Effective mass along ∇x from the ground state's density, in a tetragonal lattice with space group P4/mmm

In the infinite continuum, H = −∇² + (∇²√ρ)/√ρ has ground state √ρ, where

ρ = 1 − 0.15 C₁ − 0.2 C₂
C₁ = cos x + cos y
C₂ = cos x cos z + cos y cos z

The coordinates are the phases of the reciprocal basis vectors, in which ∇² = ∂x² + ∂y² + 0.25∂z². For small k along ∇x the lowest band is φ|k|². Bound φ = m/m*, which is also a mean-field condensate's superfluid fraction at this density.

Bounds are rounded outwards (lower ones down, upper ones up). Percentages come from the printed numbers.

For periodic u, the state √ρ exp(iκ(x + u)) has energy κ²J, where J = ⟨ρ|∇(x + u)|²⟩ is a mean over the cell. The best u is exact to order κ², so φ = min J. Term by term, 0.3 ≤ ρ ≤ 1.7, so φ ≥ 0.3. By Cauchy–Schwarz, any conserved current also gives a lower bound. A uniform one gives φ ≥ 1/⟨1/ρ⟩ ≥ 0.94, and straight streamlines (Leggett) the mean of each line's harmonic mean, φ ≥ 0.97. At fixed x, ρ averages to 1 − 0.15 cos x, so the best u(x) gives the harmonic mean of that, φ ≤ 0.989.

Any u has a residual r = ∇·ρ∇(x + u), and correcting it would lower J by exactly ⟨r (−∇·ρ∇)⁻¹ r⟩. Replacing ρ there by its extremes puts the minimum between J − R/0.3 and J − R/1.7, where R = ⟨r (−∇²)⁻¹ r⟩. These eight waves are needed, with −∇²f = tf:

wave | t | mean square
f₁ = sin x | 1 | 1/2
f₂ = sin x cos z | 1.25 | 1/4
f₃ = sin x cos y | 2 | 1/4
f₄ = sin x cos y cos z | 2.25 | 1/8
f₅ = sin x cos y cos 2z | 3 | 1/8
f₆ = sin 2x | 4 | 1/2
f₇ = sin 2x cos z | 4.25 | 1/4
f₈ = sin 2x cos 2z | 5 | 1/4

∇x·∇C₁ = −f₁ and ∇x·∇C₂ = −f₂. So u = 0 has r = 0.15 f₁ + 0.2 f₂ and R = 0.15²×(1/2)/1 + 0.2²×(1/4)/1.25 ≈ 0.01925, giving 0.935 ≤ φ ≤ 0.989, which gains nothing from below. Next vary u in f₁ and f₂.

−∇·(C₁∇f₁) = f₃ + f₆
−∇·(C₂∇f₁) = f₄ + f₇
−∇·(C₁∇f₂) = (5/4) f₄ + (9/8) f₇
−∇·(C₂∇f₂) = (1/2) f₃ + (3/4) f₅ + (1/2) f₆ + (5/8) f₈

With coefficients c₁ and c₂, J = 1 − 0.15 c₁ − 0.1 c₂ + 0.5 c₁² + 0.3125 c₂². Near its minimum, u = 0.15 f₁ + 0.16 f₂ has J ≈ 0.98075 and
r = 0.0385 f₃ + 0.06 f₄ + 0.024 f₅ + 0.0385 f₆ + 0.057 f₇ + 0.02 f₈.
Then R ≈ 0.000806 (its largest parts being 25% from f₄, 24% from f₇ and 23% from f₆), so 0.9780 ≤ φ ≤ 0.9803. The best u has the symmetry of ∇x·∇ρ, and all such waves up to a cutoff give:

symmetrized waves in u | J ≤ | φ ≥ | φ ≤ | width/(1 − φ) | time
2 with t ≤ 1.25 | 0.9808 | 0.9780 | 0.9803 | 11% | 1 ms
5 with t ≤ 2.25 | 0.9804 | 0.9788 | 0.9801 | 6.4% | 1 ms
14 with t ≤ 5 | 0.97988 | 0.97969 | 0.97985 | 0.79% | 1 ms
31 with t ≤ 9 | 0.979826 | 0.979787 | 0.979819 | 0.16% | 1 ms
72 with t ≤ 16.25 | 0.9798107 | 0.9798090 | 0.9798104 | 0.0069% | 2 ms
159 with t ≤ 27 | 0.97981000 | 0.97980995 | 0.97980999 | 0.00020% | 3 ms

So 1.02060604 ≤ m*/m ≤ 1.02060609. Second order in ρ − 1 gives 1 − 0.01925, which is provably too high, by about 4.7% of 1 − φ. Along ∇z, φ lies in [0.9958, 0.9959], so that direction is lighter.

Changing the modulation gives:

ρ | second order | certified φ
1 − 0.075 C₁ − 0.1 C₂ | 0.9952 | [0.9951, 0.9952]
1 − 0.2 C₂ | 0.9920 | [0.9918, 0.9919]
1 − 0.15 C₁ | 0.9888 | [0.9886, 0.9887]